Positive kernels for the spin-1 chain with Heisenberg couplings 2/(r(r + 1)) and short-range biquadratic bonds

Each site n ∈ ℤ has a spin Sₙ of length 1 (ħ = 1), and

H = Σₙ Σᵣ J(r) Sₙ·Sₙ₊ᵣ + Σₙ [−0.5 (Sₙ·Sₙ₊₁)²],

with J(r) = 2/(r(r + 1)) for every r ≥ 1. Bound the ground-state energy per site, e, with no cut-off on the range.

Bounds are rounded outwards (lower ones down, upper ones up), and each term of a lower bound, such as the self-energy, is rounded down. Gaps and percentages come from the printed numbers.

For a block of ℓ adjacent spins with total spin T, let Q(ℓ) = T² ≥ 0. Summed over positions, it holds each pair at distance r < ℓ with weight 2(ℓ − r), and each Sₙ² with weight ℓ. Since J = 1, 1/3, 1/6, 1/10, 1/15, 1/21, … is convex, the numbers a(ℓ) = [J(ℓ − 1) − 2J(ℓ) + J(ℓ + 1)]/2 are positive: a(4) = 1/60, a(5) = 1/140, a(6) = 1/280, a(7) = 1/504, …. Per site, the sum of a(ℓ)Q(ℓ) over ℓ ≥ 4 is ½G(0) Sₙ² + Σᵣ G(r) Sₙ·Sₙ₊ᵣ, where G equals J for r ≥ 3 and continues inwards along a straight line, G(2) = 7/30, G(1) = 3/10 and G(0) = 11/30. G is called a positive kernel because this operator is nonnegative.

Taking that operator out of H leaves J − G = 7/10 at r = 1 and 1/10 at r = 2, the short-range terms, and the self-energy −(11/60) Sₙ² = −11/30. Apart from that constant, this is the sum of the translates of

K = (7/20) (S₁·S₂ + S₂·S₃) + (1/10) S₁·S₃ − (1/4) [(S₁·S₂)² + (S₂·S₃)²],

and so at least K's lowest level per site. The sectors of K begin at −1.3 for total spin 0 (1 multiplet), −(63 + 5√41)/40 ≈ −2.3754 for 1 (3), −0.75 for 2 (2) and 0.3 for 3 (1). So e ≥ −2.3754 − 0.3667 = −2.7421.

A matrix-product state of bond dimension 24, with blocks of over 49 spins bounded piecewise by Cauchy–Schwarz, gives e ≤ −2.492. It has ⟨Q(4)⟩ = 1.74, ⟨Q(5)⟩ = 2.21, ⟨Q(6)⟩ = 1.92, ⟨Q(7)⟩ = 2.28 and ⟨Q(12)⟩ = 2.20. Its Σ a(ℓ)⟨Q(ℓ)⟩ over 4 ≤ ℓ ≤ 49 is 0.065, which is 26% of the gap from −2.492 down to −2.7421.

Using only blocks with ℓ ≥ 6 gives G(0), …, G(4) ≈ 0.161905, 0.1429, 0.1238, 0.1048, 0.0857, so J − G ≈ 0.8571, 0.2095, 0.0619, 0.0143. Sharing each remaining term unevenly among its copies on five spins gives

K = 0.1 S₁·S₂ + 0.32855 S₂·S₃ + 0.32855 S₃·S₄ + 0.1 S₄·S₅ + 0.2095 S₂·S₄ + 0.03095 S₁·S₄ + 0.03095 S₂·S₅ + 0.0143 S₁·S₅ − 0.1 (S₁·S₂)² − 0.15 (S₂·S₃)² − 0.15 (S₃·S₄)² − 0.1 (S₄·S₅)².

The lowest sectors of K begin at −2.135 for total spin 0, −2.43965 for 1, −1.996 for 2 and −1.690 for 3. So e ≥ −2.4397 − 0.1620 (self-energy) − 0.0002 (rounding of the couplings) = −2.6019.

Below, couplings that fit in a cluster are bounded by minimizing over density matrices with equal left and right marginals. The longer ones are each set to their least value, −2 J(r), or absorbed in a kernel that equals J at those distances. It is the straight line, or an optimized one that may hold any squares of weighted sums of 25 adjacent spins. A gap is the distance to −2.492 as a fraction of that bound's depth below the infinite-temperature energy of −2/3.

spins | ΣJ beyond the cluster | bond by bond | gap | straight line | gap | optimized | gap | its time
3 | 0.67 | −3.943 | 79% | −2.7421 | 14% | −2.716 | 12% | 0.08 s
4 | 0.50 | −3.843 | 74% | −2.7421 | 14% | −2.716 | 12% | 0.1 s
5 | 0.40 | −3.359 | 47% | −2.601 | 6.0% | −2.591 | 5.4% | 0.1 s
6 | 0.33 | −3.315 | 45% | −2.601 | 6.0% | −2.591 | 5.4% | 0.4 s
7 | 0.29 | −3.105 | 34% | −2.553 | 3.3% | −2.548 | 3.1% | 4 s

Altogether −2.548 ≤ e ≤ −2.492. The lower bound comes from the table's optimized entry for seven spins, by a separate certificate that is not printed. On seven spins the optimized kernel leaves a gap of 0.056, 11 times smaller than the 0.613 from bounding far bonds one by one. The kernels there, and the uncertified means of Sₙ·Sₙ₊ᵣ, are:

r | J | straight-line G | optimized G | mean with the optimized G | in the trial state
0 | – | 0.091 | 0.091 | – | –
1 | 1.0 | 0.083 | 0.088 | −1.322 | −1.297
2 | 0.33 | 0.075 | 0.082 | 0.684 | 0.653
3 | 0.17 | 0.067 | 0.074 | −0.637 | −0.544
4 | 0.10 | 0.060 | 0.064 | 0.551 | 0.422
5 | 0.067 | 0.052 | 0.055 | −0.637 | −0.377
6 | 0.048 | 0.044 | 0.045 | 0.684 | 0.324